Density-matrix bounds for H₂NPH as it twists about P–N, (5e, 5o)

The model geometry is planar Cs, with these bond lengths in Å: P–N 1.70; N–H1 1.00; N–H2 1.01; P–H3 1.43. Angles: H1–N–P 125°, H2–N–P 120°, H3–P–N 94°. Dihedral: H1–N–P–H3 0°. From there the two halves turn rigidly about P–N, until the dihedral H1–N–P–H3 is θ = 0°, 20°, 40°, 55°, 70°, 80° and 90°. At each point H is the Coulomb Hamiltonian of 5 electrons in the 5 natural orbitals of a doublet CASSCF/cc-pVDZ solution, with 10 inner orbitals kept full. This finite model is defined by its integrals in double precision, and its lower bounds say nothing about the continuum.

Orbitals at 0° (main atomic weights):
1: σ(P–N); N 2p 44%, P 3p 35%
2: σ(P–H3); H3 1s 48%, P 3p 43%
3: π*(P–N); P 3p 85%, N 2p 13%
4: σ*(P–H3); H3 1s 47%, P 3p 39%
5: σ*(P–N); P 3p 51%, N 2p 21%, non-valence 12%

E(θ) is H's lowest doublet eigenvalue, in millihartree (mEh) from −396.908 hartree. The correlation energy will mean its depth below Φ, the high-spin determinant of these orbitals with most weight in that state. How do the lower bounds hold up along this path, and what do they prove about its shape?

Energy bounds are rounded outwards (lower ones down, upper ones up). The gaps and percentages that follow come from the printed numbers, and are rounded up where marked ≤.

⟨H⟩ is linear in the one- and two-electron density matrices (the moments), so its minimum under conditions that every state obeys is a lower bound, here certified in interval arithmetic. The minimizing moments are called the optimum. With annihilators a, occupations n = a†a and their total N, ⟨B†B⟩ ≥ 0 for any linear combination B of monomials aa (D), a†a† (Q) or a†a (G). For aaa (T1) or a†aa (T2), the three-electron terms cancel in ⟨B†B + BB†⟩ ≥ 0. With S_z = S = 1/2, the sum rules are ⟨X(N↑ − 3)⟩ = ⟨X(N↓ − 2)⟩ = ⟨XS₊⟩ = 0 for X = 1 or a†a.

Full CI gives the trial state Ψ, which is numerically exact, so the gaps below are the lower bounds' own slack.
θ | natural occupations | weight of Φ | correlation energy | E ≤
0° | 1.98 1.98 1.00 0.02 0.02 | 0.98 | 30.4 | −30.313
20° | 1.98 1.98 1.00 0.02 0.02 | 0.98 | 30.4 | −29.326
40° | 1.98 1.98 1.00 0.02 0.02 | 0.98 | 30.5 | −26.138
55° | 1.98 1.98 1.00 0.02 0.02 | 0.98 | 30.6 | −22.403
70° | 1.98 1.98 1.00 0.02 0.02 | 0.98 | 30.8 | −18.382
80° | 1.98 1.98 1.00 0.02 0.02 | 0.98 | 30.9 | −16.369
90° | 1.98 1.98 1.00 0.02 0.02 | 0.98 | 30.9 | −15.570

Lower bounds, with each gap as a share of the correlation energy:
θ | DQ | DQG | DQG+T1 | DQG+T1+T2
0° | −42.73 (41%) | −30.845 (1.8%) | −30.320 (0.023%) | −30.314 (≤ 0.0033%)
20° | −41.86 (41%) | −29.848 (1.7%) | −29.334 (0.026%) | −29.327 (≤ 0.0033%)
40° | −38.92 (42%) | −26.650 (1.7%) | −26.147 (0.030%) | −26.139 (≤ 0.0033%)
55° | −35.30 (42%) | −22.902 (1.6%) | −22.412 (0.029%) | −22.404 (≤ 0.0033%)
70° | −31.31 (42%) | −18.858 (1.5%) | −18.391 (0.029%) | −18.383 (≤ 0.0033%)
80° | −29.28 (42%) | −16.827 (1.5%) | −16.378 (0.029%) | −16.370 (≤ 0.0033%)
90° | −28.47 (42%) | −16.019 (1.5%) | −15.578 (0.026%) | −15.571 (≤ 0.0033%)
mean seconds | 0.07 | 0.1 | 0.2 | 1.3

Next is the DQG optimum, uncertified. An eigenvalue is the least value of a condition's mean square over B with coefficients of norm 1 (– if above −10⁻⁵).
θ | DQG gap | largest difference from Ψ's occupations | T1 eigenvalue | T2 eigenvalue | gap closed by T1
0° | 0.532 | 0.0007 | −0.0011 | −0.0019 | 99%
20° | 0.522 | 0.0006 | −0.0011 | −0.0018 | 98%
40° | 0.512 | 0.0006 | −0.0010 | −0.0018 | 98%
55° | 0.499 | 0.0006 | −0.0011 | −0.0018 | 98%
70° | 0.476 | 0.0006 | −0.0011 | −0.0018 | 98%
80° | 0.458 | 0.0006 | −0.0011 | −0.0019 | 98%
90° | 0.449 | 0.0006 | −0.0011 | −0.0019 | 98%

At 0°, where the DQG gap is largest in mEh, Ψ has the leading weights |22100⟩ 0.980, |20120⟩ 0.0099, |02102⟩ 0.0059 (digits are occupations of that point's natural orbitals, in order). The DQG optimum violates T1, for example on orbitals 1 [σ(P–N)], 2 [σ(P–H3)], 4 [σ*(P–H3)] and 5 [σ*(P–N)]. Take B₁ = a₄↑a₁↓a₁↑, B₂ = a₄↑a₂↓a₂↑ and B₃ = a₅↑a₂↓a₁↑ (braces are anticommutators).
rounded mean of | Ψ | DQG
{B₁†, B₁} = n₁↑n₁↓n₄↑ + (1−n₁↑)(1−n₁↓)(1−n₄↑) = 1 − n₁↑ − n₁↓ − n₄↑ + n₁↑n₁↓ + n₁↑n₄↑ + n₁↓n₄↑ | 0.01707 | 0.01604
{B₂†, B₂} = n₂↑n₂↓n₄↑ + (1−n₂↑)(1−n₂↓)(1−n₄↑) | 0.00063 | 0.00085
{B₃†, B₃} = n₁↑n₂↓n₅↑ + (1−n₁↑)(1−n₂↓)(1−n₅↑) | 0.00097 | 0.00065
{B₁†, B₂} = [n₄↑ + (1−n₄↑)]a†₁↑a†₁↓a₂↓a₂↑ = a†₁↑a†₁↓a₂↓a₂↑ | 0.00147 | 0.00315
{B₁†, B₃} = [n₁↑ + (1−n₁↑)]a†₁↓a†₄↑a₅↑a₂↓ = a†₁↓a†₄↑a₅↑a₂↓ | 0.00072 | 0.00198
{B₂†, B₃} = [n₂↓ + (1−n₂↓)]a†₂↑a†₄↑a₅↑a₁↑ = a†₂↑a†₄↑a₅↑a₁↑ | −0.00059 | −0.00067
For B = B₁ − 2B₂ − 2B₃, the last column gives ⟨B†B + BB†⟩ = 0.01604 + 4×0.00085 + 4×0.00065 − 4×0.00315 − 4×0.00198 − 8×0.00067 = −0.00384, against 0.00999 in Ψ. Alone, this 3×3 block gives E ≥ −30.626, closing 41% of the gap.

That optimum also violates T2, for example on orbitals 1 [σ(P–N)], 2 [σ(P–H3)], 4 [σ*(P–H3)] and 5 [σ*(P–N)]. Take B₁ = a†₅↑a₄↓a₁↓, B₂ = a†₄↑a₅↓a₁↓ and B₃ = a†₅↑a₅↓a₂↓.
rounded mean of | Ψ | DQG
{B₁†, B₁} = n₁↓n₄↓(1−n₅↑) + (1−n₁↓)(1−n₄↓)n₅↑ = n₅↑ + n₁↓n₄↓ − n₁↓n₅↑ − n₄↓n₅↑ | 0.01694 | 0.01606
{B₂†, B₂} = n₁↓(1−n₄↑)n₅↓ + (1−n₁↓)n₄↑(1−n₅↓) | 0.00119 | 0.00129
{B₃†, B₃} = n₂↓(1−n₅↑)n₅↓ + (1−n₂↓)n₅↑(1−n₅↓) | 0.00039 | 0.00015
{B₁†, B₂} = −[n₁↓ + (1−n₁↓)]a†₄↑a†₄↓a₅↓a₅↑ = −a†₄↑a†₄↓a₅↓a₅↑ | −0.00101 | −0.00282
{B₁†, B₃} = [(1−n₅↑) + n₅↑]a†₁↓a†₄↓a₅↓a₂↓ = a†₁↓a†₄↓a₅↓a₂↓ | 0.00072 | 0.00186
{B₂†, B₃} = −[n₅↓ + (1−n₅↓)]a†₁↓a†₅↑a₄↑a₂↓ = −a†₁↓a†₅↑a₄↑a₂↓ | 0.00058 | 0.00061
For B = B₁ + 2B₂ − 3B₃, the last column gives ⟨B†B + BB†⟩ = 0.01606 + 4×0.00129 + 9×0.00015 − 4×0.00282 − 6×0.00186 − 12×0.00061 = −0.00719, against 0.00989 in Ψ. Alone, this 3×3 block gives E ≥ −30.811, closing 6.4% of the gap.

At 90°, Ψ has the leading weights |22100⟩ 0.979, |20120⟩ 0.010, |02102⟩ 0.0065. The DQG optimum violates T1, for example on orbitals 1 [σ(P–N)], 2 [σ(P–H3)], 4 [σ*(P–H3)] and 5 [σ*(P–N)]. Take B₁ = a₄↓a₁↓a₁↑, B₂ = a₄↓a₂↓a₂↑ and B₃ = a₅↓a₂↓a₁↑.
rounded mean of | Ψ | DQG
{B₁†, B₁} = n₁↑n₁↓n₄↓ + (1−n₁↑)(1−n₁↓)(1−n₄↓) = 1 − n₁↑ − n₁↓ − n₄↓ + n₁↑n₁↓ + n₁↑n₄↓ + n₁↓n₄↓ | 0.0171 | 0.0162
{B₂†, B₂} = n₂↑n₂↓n₄↓ + (1−n₂↑)(1−n₂↓)(1−n₄↓) | 0.0005 | 0.0007
{B₃†, B₃} = n₁↑n₂↓n₅↓ + (1−n₁↑)(1−n₂↓)(1−n₅↓) | 0.0008 | 0.0004
{B₁†, B₂} = [n₄↓ + (1−n₄↓)]a†₁↑a†₁↓a₂↓a₂↑ = a†₁↑a†₁↓a₂↓a₂↑ | 0.0012 | 0.0029
{B₁†, B₃} = [n₁↑ + (1−n₁↑)]a†₁↓a†₄↓a₅↓a₂↓ = a†₁↓a†₄↓a₅↓a₂↓ | −0.0008 | −0.0020
{B₂†, B₃} = [n₂↓ + (1−n₂↓)]a†₂↑a†₄↓a₅↓a₁↑ = a†₂↑a†₄↓a₅↓a₁↑ | 0.0005 | 0.0005
For B = B₁ − 3B₂ + 3B₃, the last column gives ⟨B†B + BB†⟩ = 0.0162 + 9×0.0007 + 9×0.0004 − 6×0.0029 − 6×0.0020 − 18×0.0005 = −0.0123, against 0.0078 in Ψ. Alone, this 3×3 block, the better of two tried, gives E ≥ −15.959, closing 13% of the gap.

One point's lower bound and another's upper bound enclose E(90°) − E(0°), which the trial energies put at 14.743.
conditions | at least | at most | width over that
DQG | −16.019 − (−30.313) = 14.294 | −15.570 − (−30.845) = 15.275 | 6.7%
DQG+T1 | −15.578 − (−30.313) = 14.735 | −15.570 − (−30.320) = 14.75 | 0.10%
DQG+T1+T2 | −15.571 − (−30.313) = 14.742 | −15.570 − (−30.314) = 14.744 | 0.014%
DQG proves that 0° is the lowest of these points in this orbital space, whereas DQ cannot rule out 20°, 40°, 55° or 70°.